A particle in a polyomino of 18 squares

· A B C D E ·
F G H I J K ·
L M N O P Q R

A to R are unit squares. Bound the lowest eigenvalue λ of the continuum −∇² in the lettered region, with ψ = 0 on its walls. How much does λ rise when one square is removed?

Bounds, including those on each rise, are rounded outwards (lower ones down, upper ones up). Gaps and rises come from the printed bounds.

Enlarging the region lowers λ, so the enclosing 7×3 box gives λ ≥ π²(1/49 + 1/9) ≥ 1.298. Rounding it into a disc of the same area 18 also lowers it (Faber–Krahn), so λ ≥ 2.4048²π/18 ≥ 1.009. Along a wall-to-wall chord of length ℓ, the kinetic energy is at least π²/ℓ² per unit probability. Summed over the axis-parallel chords through a point, 1/ℓ² is 1/49 + 1/9 = 58/441 in M, N, O, P and Q; 1/36 + 1/9 = 5/36 in G, H, I, J and K; 1/25 + 1/9 = 34/225 in A, B, C, D and E; 1/49 + 1/4 = 53/196 in L; 1/36 + 1/4 = 5/18 in F; 1/49 + 1 = 50/49 in R. So λ ≥ 58π²/441 ≥ 1.298.

The inscribed 5×3 rectangle ABCDEGHIJKMNOPQ gives λ ≤ 34π²/225 ≤ 1.492. A better trial state mixes the normalized ground states of two rectangles, each extended by zero: u₁ on ABCDEGHIJKMNOPQ (5×3, level 1.492) and u₂ on FGHIJKLMNOPQ (6×2, level 2.742). Where they overlap, (∫uᵢuⱼ, ∫∇uᵢ·∇uⱼ) is (0.770, 1.06) for u₁u₂. These are rounded to the safe side, and ψ = 50u₁ + 3u₂ has ∫ψ² ≥ 2740 and ∫|∇ψ|² ≤ 4072.678, so λ ≤ 1.487.

Hersch's method gives each shared edge its own number p, and adds p∫ψ² over that edge to the energy on one side and −p∫ψ² on the other, which changes nothing in total. Each square then separates into intervals with these Robin coefficients at their ends (∞ at walls), and λ is at least the lowest square's level. The table gives each interval's two coefficients and its ground state, with rounded constants and coordinates measured within the square, and adds up the exact levels, each rounded down.

square | x ends: ground state | y ends: ground state | level ≥
A | (∞, −0.558): sin(1.10x) | (−0.93, ∞): sin(0.455(1−y)) | 1.214 + 0.207 = 1.421
B | (0.558, −0.098): cos(0.592x − 0.76) | (−0.615, ∞): sin(1.03(1−y)) | 0.350 + 1.069 = 1.419
C | (0.098, 0.244): cos(0.572x − 0.17) | (−0.606, ∞): sin(1.05(1−y)) | 0.327 + 1.093 = 1.420
D | (−0.244, 0.883): cos(0.590x + 0.39) | (−0.613, ∞): sin(1.04(1−y)) | 0.347 + 1.075 = 1.422
E | (−0.883, ∞): sin(0.586(1−x)) | (−0.612, ∞): sin(1.04(1−y)) | 0.342 + 1.077 = 1.419
F | (∞, −1.571): sinh(1.39x) | (0.481, ∞): sin(1.83(1−y)) | −1.922 + 3.341 = 1.419
G | (1.571, −0.522): sin(0.411x + 0.26) | (0.507, 0.93): cos(1.12y − 0.43) | 0.169 + 1.251 = 1.420
H | (0.522, −0.095): cos(0.574x − 0.74) | (0.588, 0.615): cos(1.04y − 0.51) | 0.329 + 1.091 = 1.420
I | (0.095, 0.244): cos(0.570x − 0.17) | (0.603, 0.606): cos(1.05y − 0.52) | 0.324 + 1.096 = 1.420
J | (−0.244, 0.832): cos(0.566x + 0.41) | (0.6, 0.613): cos(1.05y − 0.52) | 0.320 + 1.099 = 1.419
K | (−0.832, ∞): sin(0.698(1−x)) | (0.41, 0.612): cos(0.966y − 0.40) | 0.487 + 0.933 = 1.420
L | (∞, −0.994): sin(0.134x) | (∞, −0.481): sin(1.19y) | 0.017 + 1.404 = 1.421
M | (0.994, −0.451): sin(0.283x + 0.28) | (∞, −0.507): sin(1.16y) | 0.080 + 1.341 = 1.421
N | (0.451, −0.093): cos(0.531x − 0.70) | (∞, −0.588): sin(1.07y) | 0.281 + 1.138 = 1.419
O | (0.093, 0.242): cos(0.566x − 0.16) | (∞, −0.603): sin(1.05y) | 0.320 + 1.100 = 1.420
P | (−0.242, 0.812): cos(0.559x + 0.41) | (∞, −0.6): sin(1.05y) | 0.312 + 1.108 = 1.420
Q | (−0.812, 2.924): sinh(0.393(1−x) + 0.14) | (∞, −0.41): sin(1.26y) | −0.155 + 1.575 = 1.420
R | (−2.924, ∞): sinh(2.91(1−x)) | (∞, ∞): sin(πy) | −8.449 + 9.869 = 1.420

Hence λ ≥ 1.419, set by B, E, F, J and N. Subdividing tightens this. Each row below uses the optimal p on its grid for the lower bound, and Rayleigh–Ritz with piecewise biquadratic functions for the upper one. Graded parts grow as 1:3:5:… from both ends.

parts per side | numbers p | functions | lower | upper | gap/upper | time
1 | 26 | 53 | 1.420 | 1.440 | 1.4% | 9 ms
2 equal | 124 | 249 | 1.4271 | 1.4358 | 0.61% | 30 ms
4 equal | 536 | 1073 | 1.4309 | 1.4350 | 0.29% | 50 ms
8 equal | 2224 | 4449 | 1.4329 | 1.4347 | 0.13% | 0.3 s
8 graded | 2224 | 4449 | 1.43359 | 1.43451 | 0.064% | 0.2 s
16 graded | 9056 | 18113 | 1.43421 | 1.43448 | 0.019% | 1.0 s

The certificate's 1.419 closes 89% of the gap between the chords' 1.298 and the upper bound 1.43448.

Removing a square can only raise λ. The same method encloses the new level, here for seven of the squares, favouring the well-occupied ones, beside the (uncertified) probability that each held before. Rises are measured from [1.43421, 1.43448].

removed | probability | lower | upper | rise
B | 5.4% | 1.878 | 1.881 | 30% to 32%
D | 4.3% | 1.753 | 1.756 | 22% to 23%
G | 5.8% | 1.686 | 1.687 | 17% to 18%
H | 17% | 2.127 | 2.129 | 48% to 49%
I | 22% | 2.650 | 2.655 | 84% to 86%
J | 13% | 1.917 | 1.920 | 33% to 34%
O | 7.0% | 2.146 | 2.152 | 49% to 51%